Diffusion coefficient of a lattice gas whose particles have two internal states

Each site of an infinite chain is empty (0) or holds one particle, in state X or Y. Strings of adjacent sites change at these rates:
X0 ⇌ 0X: 4 both ways
Y0 ⇌ 0Y: 1 both ways
XY ⇌ YX: 1 both ways
X ⇌ Y: 1 both ways
XX ⇌ YY: 1 both ways
In equilibrium the sites are independent, and 0, X, Y have probabilities 1/7, 3/7, 3/7. Particles are conserved, so there is no gap: if nothing else is conserved, hydrodynamics predicts that a wave of small wave number k relaxes at the rate Dk². Bound the Green–Kubo coefficient D.

Bounds are rounded outwards (lower ones down, upper ones up). Percentages come from the printed bounds, and the one after “at least” is rounded down.

The density is 6/7, and the particle number's variance per site is χ = 6/49. By the Varadhan–Spohn formula, Dχ is the infimum of ΣPc(d + δG)². The sum is over the forward moves, of probability P, rate c and particle displacement d, and δG is the change in any weighted count G of local patterns. G = 0 gives Dχ ≤ (3/49)(4) + (3/49) = 15/49, so D ≤ 5/2.

Upper bounds. Let N count a pattern, with * for any site. Scaling one count optimally removes b²/A, where b = ΣPc·d·δG and A = ΣPc·δG². For G = N(XY) − N(YX), the flux Pc splits by (d, δG), apart from (0, 0), as (0, −2): 9/2401, (0, −1): 288/2401, (0, 1): 180/2401, (1, −2): 27/2401, (1, −1): 72/2401, (1, 0): 240/2401, (1, 1): 288/2401, (1, 2): 108/2401. The distinct gains from a pattern of up to 3 sites that contains no 0, alone or less its mirror image:
G | b | A | D ≤
N(XY) | 27/343 | 180/343 | 2.404
N(XXY) | 81/2401 | 0.3631 | 2.475
N(XY) − N(YX) | 54/343 | 1404/2401 | 2.154
N(XXY) − N(YXX) | 162/2401 | 0.3034 | 2.378
Together, N(XY) − N(YX) and N(X*Y) − N(Y*X) have A = [[1404,−360], [−360,1404]]/2401 and b = (54/343, 0). The weights −A⁻¹b = (−117/406, −15/203) remove b·A⁻¹b, and give D ≤ 2.130.

Lower bounds. Take other reversible rates a, of either sign, on the same moves, such that forward minus backward rates in a window equal h(window less its last site) − h(window less its first). Then ΣPa·δG = 0 for every G, and Cauchy–Schwarz gives Dχ ≥ (ΣPad)²/Σ(Pa²/c).
With each rule padded to 2 sites (an odd extra site goes on the right), take a = 28 for X0→0X, 24 for Y0→0Y, 3 for XY→YX, 1 for XX→YX, 1 for XY→YY, −1 for XX→YY, and otherwise 0. Then h = 28[X] + 24[Y], where brackets test a pattern. So Dχ ≥ (156/49)²/(2424/49), and D ≥ 169/101.
With each rule padded to 3 sites (an odd extra site goes on the right), take a = 28 for X00→0X0, 28 for X0X→0XX, 28 for X0Y→0XY, 15 for Y00→0Y0, 15 for Y0X→0YX, 15 for Y0Y→0YY, 4 for XY0→YX0, 1 for XYX→YXX, 1 for XYY→YXY, 6 for 0XX→0YX, 6 for 0XY→0YY, −3 for XX0→XY0, −3 for YX0→YY0, −3 for XX0→YY0, and otherwise 0. Then h = 28[X*] − 6[XX] − 6[XY] + 15[Y*] + 6[YX] + 6[YY]. So Dχ ≥ (129/49)²/(9930/343), and D ≥ 1.955.

Optimizing over all patterns, or all such rates, within a window:
sites | independent choices of a | D ≥ | D ≤ | seconds
2 | 3 | 1.6734 | 2.154 | <0.01
3 | 7 | 1.958 | 2.1232 | 0.01
4 | 24 | 2.084 | 2.1201 | 0.2
5 | 68 | 2.106 | 2.1199 | 1
6 | 209 | 2.1165 | – | 2

So 2.1165 ≤ D ≤ 2.1199, a width of 0.16% of the upper bound. The uncorrelated estimate G = 0 is too high by at least 17%. With the same rates at other densities (a on 5 sites, G on 4):
density | bound from G = 0 | D ≥ | D ≤
2/5 | 2.500 | 2.258 | 2.281
2/3 | 2.500 | 2.160 | 2.179
18/19 | 2.500 | 2.084 | 2.096
54/55 | 2.500 | 2.076 | 2.087